Sums of squares for the gap of a qutrit chain with a matrix-product ground state

On an infinite chain with the states |0⟩, |1⟩, |2⟩, Ω has amplitudes ⋯A(s₁)A(s₂)⋯, where
A(0) = [[0,2,0], [0,0,3], [0,0,0]]
A(1) = [[0,0,0], [0,0,0], [2,0,0]]
A(2) = [[3,0,0], [0,2,0], [0,0,3]]
In H = Σhᵢ, each h = 2P₁ + 2P₂ + P₃ + P₄ + 3P₅ + P₆ + P₇ acts on 3 adjacent sites. The P's project on the spans of these orthogonal vectors (squared norms in brackets):
P₁: φ₁ = |000⟩ (1); φ₂ = |011⟩ (1); φ₃ = |101⟩ (1); φ₄ = |110⟩ (1); φ₅ = |111⟩ (1); φ₆ = |112⟩ (1); φ₇ = |121⟩ (1); φ₈ = |211⟩ (1)
P₂: φ₉ = 27|001⟩ + 8|010⟩ + 27|100⟩ − 12|222⟩ (1666)
P₃: φ₁₀ = |002⟩ − |200⟩ (2); φ₁₁ = |002⟩ − 3|020⟩ + |200⟩ (11)
P₄: φ₁₂ = |012⟩ − |021⟩ (2); φ₁₃ = |012⟩ + |021⟩ − 3|201⟩ (11)
P₅: φ₁₄ = 6|022⟩ − 13|202⟩ + 6|220⟩ (241)
P₆: φ₁₅ = |120⟩ − |210⟩ (2); φ₁₆ = 3|102⟩ − |120⟩ − |210⟩ (11)
P₇: φ₁₇ = |122⟩ − |212⟩ (2); φ₁₈ = |122⟩ + |212⟩ − 2|221⟩ (6)
Bound the bulk gap Δ.

All bounds are rounded outwards (lower ones down, upper ones up). The percentage width comes from the printed bounds, as does the percentage after “at least”, which is rounded down.

The entries of A(s₁)A(s₂)A(s₃) give the 3-site states that occur in Ω:
(1,1): 12|001⟩ + 27|222⟩
(1,2): 8|022⟩ + 12|202⟩ + 18|220⟩
(1,3): 18|002⟩ + 12|020⟩ + 18|200⟩
(2,1): 18|012⟩ + 18|021⟩ + 12|201⟩
(2,2): 12|010⟩ + 8|222⟩
(2,3): 27|022⟩ + 18|202⟩ + 12|220⟩
(3,1): 18|122⟩ + 18|212⟩ + 18|221⟩
(3,2): 8|102⟩ + 12|120⟩ + 12|210⟩
(3,3): 12|100⟩ + 27|222⟩
They span 9 of 27 dimensions. Products of length 3 span all 3×3 matrices and 4 sites have exactly 9 zero-energy states. So on any longer stretch those differ only by their end indices, and Ω is the infinite chain's only one.

The transfer map E(X) = ΣA(s)XA(s)ᵀ is [[9,4,0], [0,4,9], [4,0,9]] on X₁₁,X₂₂,X₃₃, [[6,6], [0,6]] on X₁₂,X₂₃ (likewise transposed) and 9 on X₁₃ (likewise transposed). From (x − 6)⁴(x − 9)²(x − 13)(x² − 9x + 36) = 0 its top eigenvalue is λ = 13, with left eigenvector L = diag(9, 4, 9) and right R = diag(1, 1, 1). The next in modulus is 9, so the correlation length is 2.72.

Upper bound. Superpose, with phases zˣ = e^(ikx), the states in which site x has B in place of A, where B(0) = e₃₂, B(1) = 0, B(2) = 2e₃₁ in matrix units eᵢⱼ. A term of H feels only the copies with B under it, and each φ with N ≠ 0 contributes:
φ | N = ⟨φ|BAA + zABA + z²AAB⟩ | weight × tr(N†LNR)/‖φ‖²
φ₁ | 6z²e₁₂ + 9ze₂₃ | 1296
φ₉ | (−54−216z−216z²)e₃₁ | 1040 + 1260 cos k + 252.0 cos 2k
φ₁₀ | 12z²e₁₁ + (6z−6z²)e₂₂ + (−3−9z)e₃₃ | 1197 + 99 cos k
φ₁₁ | 12z²e₁₁ + (−30z−21z²)e₂₂ + (3+9z)e₃₃ | 7470/11 + (5526/11) cos k
φ₁₄ | (108z−48z²)e₂₁ + (−8−6z+54z²)e₃₂ | 1033 − 578.1 cos k − (23328/241) cos 2k
The sum 5245 + 1283 cos k + 155.2 cos 2k, over λ³tr(LR) = 48334, is the energy per site: 0.1383 at k = 0. Copies 0,1,2,3 sites apart overlap by 45/286, 216/1859, 0.0804, 0.0557, and the Fourier sum of all overlaps is the squared norm per site, 261/286. So Δ ≤ 0.152. The single mode Σₓe^(ikx)(Oₓ − ⟨O⟩)Ω with O = |2⟩⟨1| and k = 0 gives 0.207. Optimizing B on 1, 2, 3, 4 sites (18, 54, 162, 486 parameters, 1 s) gives Δ ≤ 0.131, 0.129, 0.120, 0.119 at k = 0.

Lower bounds. Let εₘ be the least nonzero level of m consecutive terms with open ends. Terms more than 2 apart commute, so their products are ≥ 0, and ‖h‖ ≤ 3. Squaring the block and adding its translates, as Knabe did, then gives Δ ≥ (mεₘ − 2² × 3)/(m − 2), which no length below makes positive. More flexibly, a semidefinite program makes Σᵢⱼhᵢhⱼ/(m − |i − j|) − γΣhᵢ/m + Y⊗1 − 1⊗Y ≥ 0 on the block, where Y acts on the excited states of m − 1 terms, within each class of strings that they connect. Over all translates Y cancels and only distant products are missing, so H² ≥ γH and Δ ≥ γ.
m | largest matrix | εₘ ≥ | unknowns in Y | γ | seconds
3 | 31 | 0.1348 | 218 | fails (≈ −0.29) | 0.09
4 | 90 | 0.1316 | 2115 | 0.0103 | 3
5 | 252 | 0.1290 | – | not run | 0.2

What mattered at m = 4. Each version of that inequality is limited by a worst block state (uncertified), whose products at distance 0, 1, … add up to about the best γ, in units of its energy. With Y = 0 it has 18, 32, 32, 18% of its energy on successive terms, whereas Y forces equal shares.
version | % of its energy in the leading parts of h | products by distance | γ
Y = 0 | P₃: 31, P₂: 31, P₁: 31, P₅: 5, the rest: 2 | 1.712, −1.736, −0.521, 0.019 | none
no products beyond distance 2 | P₃: 51, P₂: 23, P₁: 18, P₅: 4, the rest: 4 | 1.487, −0.783, −0.793 | none
full | P₃: 48, P₂: 24, P₁: 18, P₅: 5, the rest: 5 | 1.5110, −0.8085, −0.7449, 0.0527 | 0.0103
The best trial state puts 30, 8, <1, 20, 10, 20, 12% of its energy in P₁, P₂, P₃, P₄, P₅, P₆, P₇.

So 0.0103 ≤ Δ ≤ 0.119, a width of 91% of the upper bound. The level ε₅ exceeds Δ by at least 8.4%. A ring of 9 sites has gap 0.107 (uncertified).